Stability against breakup of charges (+3, +3, −2, −2) of masses (1.5, 1.5, 1, 1) in a plane

Four point charges move in a continuous plane, with H = Σ pᵢ²/2mᵢ + Σᵢ<ⱼ qᵢqⱼ/rᵢⱼ and ħ = 1. Particles 1 to 4 have charges +3, +3, −2, −2 and masses 1.5, 1.5, 1, 1. E is the bottom of the spectrum, at zero total momentum, with identical particles symmetric in space. Labels such as 13 name groups of particles. Is there a bound state, and by how much?

All bounds are rounded outwards (lower ones down, upper ones up), with T and the required −V rounded up. Percentages come from the printed numbers and, except the first trial function's, are rounded down.

By the HVZ theorem the continuum starts at the lowest breakup into two fragments. A trial energy proves binding only against lower bounds on those. A fragment with no attraction counts as 0, and a pair with attraction −g/r and ν = 1/mᵢ + 1/mⱼ has −2g²/ν. Triples are bounded below by a verified local energy (Barta) or by their pairs. Upper bounds come from Gaussians or from their own breakups. Rounded outwards:
13, 14, 23, 24: g = 6, ν = 5/3, energy −43.2
123, 124: [−43.267, −43.200], not shown to be below its pair 13
134, 234: [−58.563, −58.274], at least 34% below its pair 13

The breakups, up to symmetry, are:
fragments | their charges | energy
13 + 24 | +1, +1 | −86.4
134 + 2 | −1, +3 | [−58.563, −58.274]
123 + 4 | +4, −2 | [−43.267, −43.200]
12 + 34 | +6, −4 | 0
The lowest is 13 + 24.

A first trial function is exp(−Σ aᵢⱼrᵢⱼ²), with a₁₃ = a₁₄ = a₂₃ = a₂₄ = 7.7 and the rest zero. Its kinetic energy is Σaν ≈ (4 × 7.7 × 5/3) ≈ 51.3. Each ⟨1/r⟩ is √(2π/Ω), where Ω is the pair's resistance in a network of conductances aᵢⱼ: Ω₁₂ = 0.1299, Ω₁₃ = Ω₁₄ = Ω₂₃ = Ω₂₄ = 0.09740, Ω₃₄ = 0.1299. The potential energy is 9 × 6.955 − 24 × 8.032 + 4 × 6.955 ≈ −102.4. The total, about −51.1, is 41% short of −86.400.

Sums of such Gaussians, symmetrized and with every aᵢⱼ locally optimized as a random search adds terms, under a growing cap on their widths, give in ball arithmetic the upper bounds U. Margins are relative, and rounded down.
Gaussians | U | margin below −86.400 | seconds
1 | −73.1 | −15.4% | 0.02
3 | −85.3 | −1.28% | 0.06
8 | −89.4 | 3.47% | 0.2
20 | −90.387 | 4.61% | 0.7
60 | −90.547 | 4.79% | 1.9
200 | −90.556 | 4.81% | 8.5

U first passes −86.400 with eight Gaussians. The system is bound, by at least 4.15. A separate splitting of H into triples gives E ≥ −105.53, so the binding energy is at most 19.2.

In the last trial state (⟨1/r⟩ is rounded so as to raise the energy, and ⟨r⟩ is uncertified):
pairs | qᵢqⱼ | ⟨1/r⟩ | ⟨r⟩ | ⟨r⟩ of the pair alone
12 | +9 | 5.0091 | 0.290 | –
13, 14, 23, 24 | −6 | 10.457 | 0.208 | 0.139
34 | +4 | 6.1943 | 0.269 | –
Its potential energy is thus V ≤ −181.10, and its kinetic energy is found to be T ≤ 27.676/m₁ + 27.676/m₂ + 26.828/m₃ + 26.828/m₄. For other masses the same state, best dilated, gives E ≤ −V²/(4T). That proves binding if it's below each breakup whose fragments don't have opposite charges, since a 1/r tail binds any that do. For example:
change | T | E ≤ | those breakups ≥ | verdict
m₁ × 0.8 | 95.170 | −86.15 | −82.48 (13 + 24) | bound
m₁ × 1.25 | 86.868 | −94.38 | −90.16 (13 + 24) | bound
m₃ × 0.8 | 97.265 | −84.29 | −80.77 (13 + 24) | bound
m₃ × 1.25 | 85.192 | −96.24 | −92.30 (13 + 24) | bound
m₁ and m₂ × 0.8 | 99.783 | −82.17 | −78.55 (13 + 24) | bound
m₁ and m₂ × 1.25 | 83.178 | −98.57 | −93.92 (13 + 24) | bound
m₃ and m₄ × 0.8 | 103.98 | −78.85 | −75.14 (13 + 24) | bound
m₃ and m₄ × 1.25 | 79.827 | −102.71 | −98.19 (13 + 24) | bound
At the original masses it's enough that −V ≥ 176.91 > √(4 × 90.558 × 86.400). The repulsions add up to at most 69.86 and can only raise thresholds, so they could all be 5.9% stronger.